Building a superpotential for a Klapisch-type model potential, one function at a time

In the continuum in three dimensions, H = −½∇² + V(r) in atomic units, with V(r) = −(1 + 10e^(−4r) + 2r e^(−2r))/r. Bound the lowest level E with ℓ = 2 and with ℓ = 4 by factorizing H. Errors are relative to the binding energy.

Bounds are rounded outwards (lower ones down, upper ones up). Errors come from the printed numbers, unless stated otherwise.

For ℓ = 2 and any φ(r), let A = d/dr − 3/r + φ. On reduced radial functions H = ½A†A + L, where L = V + ½(φ′ + 6φ/r − φ²), so E ≥ inf L (Barta), as A†A ≥ 0. If the solution of Au = 0 has a finite norm and energy, it gives the upper bound ⟨L⟩. Maximizing inf L is a convex problem. Of 27 candidate terms, each step adds the one that does best and can be rounded and proved in interval arithmetic, with near ties going to the shorter formula. A few of the others, picked by rank, are compared with it, using unrounded and uncertified optima. The tables give each step's bounds, L at a few radii, and the time to round and prove the lower bound. Errors are measured from the middle of the node count's interval.

1. Alone, 1/√r leaves an error of 19%. Using 1/r instead would make it 2.3 times as large, and using e^(−0.5r) instead would make it 8.0 times as large. With φ = 1.03/√r, L = 2.8325/r^(3/2) − 1.53045/r − 2e^(−2r) − 10e^(−4r)/r ≥ −0.0662, tightest at r ≈ 7.7. Here u = r³ exp(−2.06√r).
2. Adding 1/(2 + r) removes 90% of the error. That gain would be 97% as large with e^(−0.2r), 64% with r e^(−0.04r²) and under 1% with 1/r. With φ = 2.4/√r − 5.13/(2 + r), L = 6.6/r^(3/2) − 3.88/r − 15.39/(r(2 + r)) + 12.312/(√r (2 + r)) − 10.59345/(2 + r)² − 2e^(−2r) − 10e^(−4r)/r ≥ −0.0568, tightest at r ≈ 2.5 and 10. Here u = r³ (2 + r)^(5.13) exp(−4.8√r).
3. Adding r/√(2500 + r²) removes 93% of the error. That gain would be 99.7% as large with r/(2500 + r²), 79% with e^(−0.05r) and 8.5% with a constant. With φ = 2.02/√r − 4.067/(2 + r) + 0.1786r/√(2500 + r²), φ′ = −1.01/r^(3/2) + 4.067/(2 + r)² + 446.5/(2500 + r²)^(3/2) and L ≥ −0.055779, tightest at r ≈ 4.5, 11 and 44.
4. Adding r e^(−0.04r²) removes 57% of the error. That gain would be 97% as large with r e^(−0.5r). With φ = 2.06/√r − 4.21/(2 + r) + 0.1736r/√(2500 + r²) + 0.00142r e^(−0.04r²), φ′ = −1.03/r^(3/2) + 4.21/(2 + r)² + 434/(2500 + r²)^(3/2) + 0.0000568(25 − 2r²)e^(−0.04r²) and L ≥ −0.055733, tightest at r ≈ 12.
5. Adding r e^(−0.5r) removes 43% of the error. That gain would be 83% as large with r e^(−0.0004r²). With φ = 2.08/√r − 4.286/(2 + r) + 0.171r/√(2500 + r²) + 0.0008r e^(−0.04r²) + 0.0078r e^(−0.5r), φ′ = −1.04/r^(3/2) + 4.286/(2 + r)² + 427.5/(2500 + r²)^(3/2) + 0.000032(25 − 2r²)e^(−0.04r²) + 0.0039(2 − r)e^(−0.5r) and L ≥ −0.055718, tightest at r ≈ 7.3 and 13.

A validated node count gives −0.055697834 < E < −0.055697833.
step | lower | error | upper | error | L(3) | L(6.5) | L(10) | L(14) | L(20) | time
1 | −0.0662 | 19% | −0.0516 | 7.4% | 0.0300 | −0.0645 | −0.0635 | −0.0552 | −0.0449 | 20 ms
2 | −0.0568 | 2.0% | −0.055625 | 0.13% | −0.0562 | −0.0557 | −0.0567 | −0.0556 | −0.0519 | 40 ms
3 | −0.055779 | 0.15% | −0.05569718 | 0.0012% | −0.054920 | −0.055700 | −0.055773 | −0.055718 | −0.055538 | 0.1 s
4 | −0.055733 | 0.063% | −0.05569756 | 0.00049% | −0.055703 | −0.055684 | −0.055731 | −0.055728 | −0.055649 | 0.2 s
5 | −0.055718 | 0.036% | −0.05569759 | 0.00044% | −0.055593 | −0.055715 | −0.055711 | −0.055716 | −0.055660 | 0.2 s

Refitting without one term multiplies the final unrounded error by 960 (1/√r), 130 (1/(2 + r)), 17 (r/√(2500 + r²)), 1.8 (r e^(−0.04r²)) and 1.8 (r e^(−0.5r)). At step 5 the dual optimum (uncertified), the lowest-energy distribution that these terms can't rule out, puts probabilities 0.0662, 0.4117, 0.5197 and 0.0024 at r ≈ 3.96, 7.18, 13.7 and 36.5. Its ⟨r⟩ ≈ 10.4 and ⟨V⟩ ≈ −0.112 compare with the true 10.4 and −0.112.

For ℓ = 4, L = V + ½(φ′ + 10φ/r − φ²).

1. Alone, 1/√r leaves an error of 11%. Using 1/r instead would make it 2.2 times as large, and using e^(−0.2r) instead would make it 10 times as large. With φ = 1/√r, L = 4.75/r^(3/2) − 1.5/r − 2e^(−2r) − 10e^(−4r)/r ≥ −0.0222, tightest at r ≈ 23. Here u = r⁵ exp(−2√r).
2. Adding r/(2500 + r²) removes 95% of the error. That gain would be 96% as large with 1/(5 + r). With φ = 0.561/√r + 11.08r/(2500 + r²), L = 2.66475/r^(3/2) − 1.1573605/r + 60.94/(2500 + r²) − 6.21588√r/(2500 + r²) − 2e^(−2r) − 72.4632r²/(2500 + r²)² − 10e^(−4r)/r ≥ −0.02012, tightest at r ≈ 18 and 34. Here u = r⁵ (2500 + r²)^(−5.54) exp(−1.122√r).
3. Adding 1/(5 + r) removes 32% of the error. That gain would be 54% as large with r/(25 + r²). With φ = 1.3/√r + 6.7r/(2500 + r²) − 3.417/(5 + r), L = 6.175/r^(3/2) − 1.845/r − 17.085/(r(5 + r)) + 4.4421/(√r (5 + r)) − 4.1294445/(5 + r)² + 36.85/(2500 + r²) − 8.71√r/(2500 + r²) + 22.8939r/((5 + r)(2500 + r²)) − 2e^(−2r) − 29.145r²/(2500 + r²)² − 10e^(−4r)/r ≥ −0.020082, tightest at r ≈ 16 and 30.

A validated node count gives −0.02000001 < E < −0.02000000.
step | lower | error | upper | error | L(10) | L(19) | L(27) | L(36) | L(50) | time
1 | −0.0222 | 11% | −0.01904 | 4.8% | 0.0002 | −0.0216 | −0.0217 | −0.0197 | −0.0166 | 20 ms
2 | −0.02012 | 0.60% | −0.0199923 | 0.039% | −0.01666 | −0.02010 | −0.02007 | −0.02010 | −0.01946 | 50 ms
3 | −0.020082 | 0.41% | −0.0199943 | 0.029% | −0.01882 | −0.020060 | −0.020071 | −0.020022 | −0.019290 | 80 ms

At step 3 the dual optimum (uncertified), the lowest-energy distribution that these terms can't rule out, puts probabilities 0.241 and 0.759 at r ≈ 15.8 and 30.8. Its ⟨r⟩ ≈ 27.2 and ⟨V⟩ ≈ −0.0399 compare with the true 27.5 and −0.0400.

These factorizations alone put the excitation energy between 0.03561 and 0.03573.